Seven strictly correlated electrons in a harmonic dot

In the continuous plane, seven electrons have the angle-averaged density ρ of oscillator orbitals of unit length. By radial nodes and angular momentum, the occupations are 1 in (0, 0), 2 in (0, 1), 2 in (0, 2), 1 in (1, 0) and 1 in (0, 3). Pairs at distance d repel with w = exp(−d/5)/d. V is the least mean repulsion of any plan, a joint distribution of the 7 positions with density ρ.

Bounds on V are rounded outwards (lower ones down, upper ones up), and percentages come from the printed numbers unless stated otherwise.

A first bound uses only ∫r²ρ = 1·1 + 2·2 + 2·3 + 1·3 + 1·4 = 18. As Σ_{i<j} d² = 7Σ|r_i|² − |Σr_i|², the mean d² of the 21 pairs is at most (1/3)·18 = 6, and since w is falling and convex in d², V is at least 21 times w at that d²: V ≥ 5.25.

Upper bounds. The mean number N(r) within r is 1, 2, … at r = 0.775, 1.12, 1.38, 1.60, 1.84, 2.14. Cut ρ into 1400 thin annuli of equal weight, deal them into 200 equally likely configurations, optimize each one's angles and rotate it at random. Placing electrons at N(r) = t, 1 + t, 2 + t, … for 0 < t < 1 gives V ≤ 6.9500, the zigzag t, 2 − t, 2 + t, 4 − t, 4 + t, … gives 6.9001, and annealing the deal gives 6.8875 (8 s).

Lower bounds. Suppose w ≥ g = u(r) + u(r′) + Σ_{l≤L} K_l(r, r′) cos lθ at all radii and mutual angles θ, where each kernel K_l is positive semidefinite. Summed over all pairs and self-pairs, its term is a sum of squared multipole moments, which average at least those of ρ (zero for l > 0). So V ≥ 6∫ρu + ½∬ρρK₀ − ½Σ∫ρK_l(r, r). A semidefinite program finds g in 18 radial splines, and interval arithmetic checks it everywhere, lowering it slightly where needed. Gaps to the best plan are relative to its repulsion:
L | unknowns | V ≥ | gap | time | g at r = r′ = 1.5
0 | 171 | 4.5234 | 34% | 4 s | 0.183
1 | 342 | 6.2130 | 9.8% | 4 s | 0.304 + 0.168 cos θ
2 | 513 | 6.7288 | 2.3% | 5 s | 0.375 + 0.266 cos θ + 0.074 cos 2θ
3 | 684 | 6.8603 | 0.39% | 7 s | 0.416 + 0.326 cos θ + 0.118 cos 2θ + 0.030 cos 3θ
4 | 855 | 6.8753 | 0.18% | 11 s | 0.434 + 0.354 cos θ + 0.139 cos 2θ + 0.045 cos 3θ + 0.008 cos 4θ
6 | 1197 | 6.8756 | 0.17% | 16 s | 0.435 + 0.356 cos θ + 0.141 cos 2θ + 0.046 cos 3θ + 0.009 cos 4θ
Terms of g under 0.0005 in size are left out.

So 6.8756 ≤ V ≤ 6.8875. What follows is uncertified. In the best plan, multipole fluctuations account for 6% of the unrounded gap (l = 0), 11% (l = 1), 16% (l = 2), 4% (l = 3) and 8% (l = 4). The rest is any other l, w − g on the plan's pairs, and discretization.

The bound's derivative approximates the Kantorovich potential v = δV/δρ; a trap −v would balance the repulsion. The last three columns are averages over the best plan, for an electron at r and for the count within r:
r | N(r) | ρ | v − v(2.6) | outward force | distance to nearest neighbour | count's variance
0.32 | 0.20 | 0.58 | 1.92 | 0.29 | 1.4 | 0.16
0.58 | 0.59 | 0.51 | 1.82 | 0.47 | 1.4 | 0.24
0.87 | 1.23 | 0.48 | 1.64 | 0.78 | 1.4 | 0.18
1.1 | 1.93 | 0.50 | 1.44 | 0.96 | 1.5 | 0.40
1.3 | 2.68 | 0.50 | 1.24 | 1.0 | 1.5 | 0.31
1.4 | 3.10 | 0.49 | 1.13 | 1.1 | 1.4 | 0.15
1.6 | 3.99 | 0.44 | 0.911 | 1.1 | 1.5 | 0.28
1.7 | 4.42 | 0.40 | 0.804 | 1.1 | 1.5 | 0.39
1.9 | 5.23 | 0.31 | 0.597 | 0.99 | 1.5 | 0.62
2.1 | 5.88 | 0.21 | 0.405 | 0.93 | 1.5 | 0.22
2.3 | 6.35 | 0.13 | 0.230 | 0.85 | 1.7 | 0.23
2.6 | 6.76 | 0.053 | 0 | 0.71 | 1.8 | 0.18

How closely the rounded series for g follow w at r = r′ = 1.5:
θ | w | L = 1 | L = 2 | L = 4 | L = 6
15° | 2.361 | 0.466 | 0.696 | 0.932 | 0.938
30° | 1.103 | 0.449 | 0.642 | 0.806 | 0.809
45° | 0.692 | 0.423 | 0.563 | 0.644 | 0.645
60° | 0.494 | 0.388 | 0.471 | 0.493 | 0.492
75° | 0.380 | 0.347 | 0.380 | 0.377 | 0.377
90° | 0.308 | 0.304 | 0.301 | 0.303 | 0.303
105° | 0.261 | 0.261 | 0.242 | 0.258 | 0.258
120° | 0.229 | 0.220 | 0.205 | 0.229 | 0.228
150° | 0.193 | 0.159 | 0.182 | 0.193 | 0.193
180° | 0.183 | 0.136 | 0.183 | 0.182 | 0.183

Each program's dual is a relaxed pair distribution. In any plan 7 + 2⟨Σ_{i<j} cos lθ⟩ is a mean square, but these distributions need to keep it nonnegative only for l ≤ L:
l | L = 1 | L = 2 | L = 4 | L = 6 | plan
1 | 0.3 | 0.3 | 0.1 | 0.1 | 0.1
2 | −28 | 1.1 | 1.7 | 1.7 | 1.9
3 | 24 | −22 | 0.4 | 0.4 | 0.4
4 | 33 | 31 | 1.1 | 1.1 | 2.1
5 | −14 | 8 | 9 | 11 | 15
6 | −7 | 20 | 16 | 17 | 11

Some of the plan's configurations, as radii and angles from the outermost, with their repulsion before rounding:
3.0 at 0°, 1.7 at 179°, 1.5 at 248°, 1.5 at 110°, 1.3 at 317°, 1.2 at 42°, 0.23 at 182°: repulsion 6.78
2.7 at 0°, 1.8 at 163°, 1.7 at 236°, 1.5 at 96°, 1.3 at 303°, 0.98 at 28°, 0.40 at 193°: repulsion 6.85
2.3 at 0°, 2.1 at 174°, 1.7 at 246°, 1.6 at 107°, 1.1 at 309°, 0.99 at 44°, 0.53 at 183°: repulsion 6.95
2.5 at 0°, 1.9 at 139°, 1.9 at 222°, 1.4 at 76°, 1.4 at 285°, 0.81 at 1°, 0.64 at 180°: repulsion 6.79
2.2 at 0°, 2.1 at 167°, 2.0 at 250°, 1.4 at 106°, 1.0 at 307°, 0.92 at 43°, 0.73 at 198°: repulsion 6.90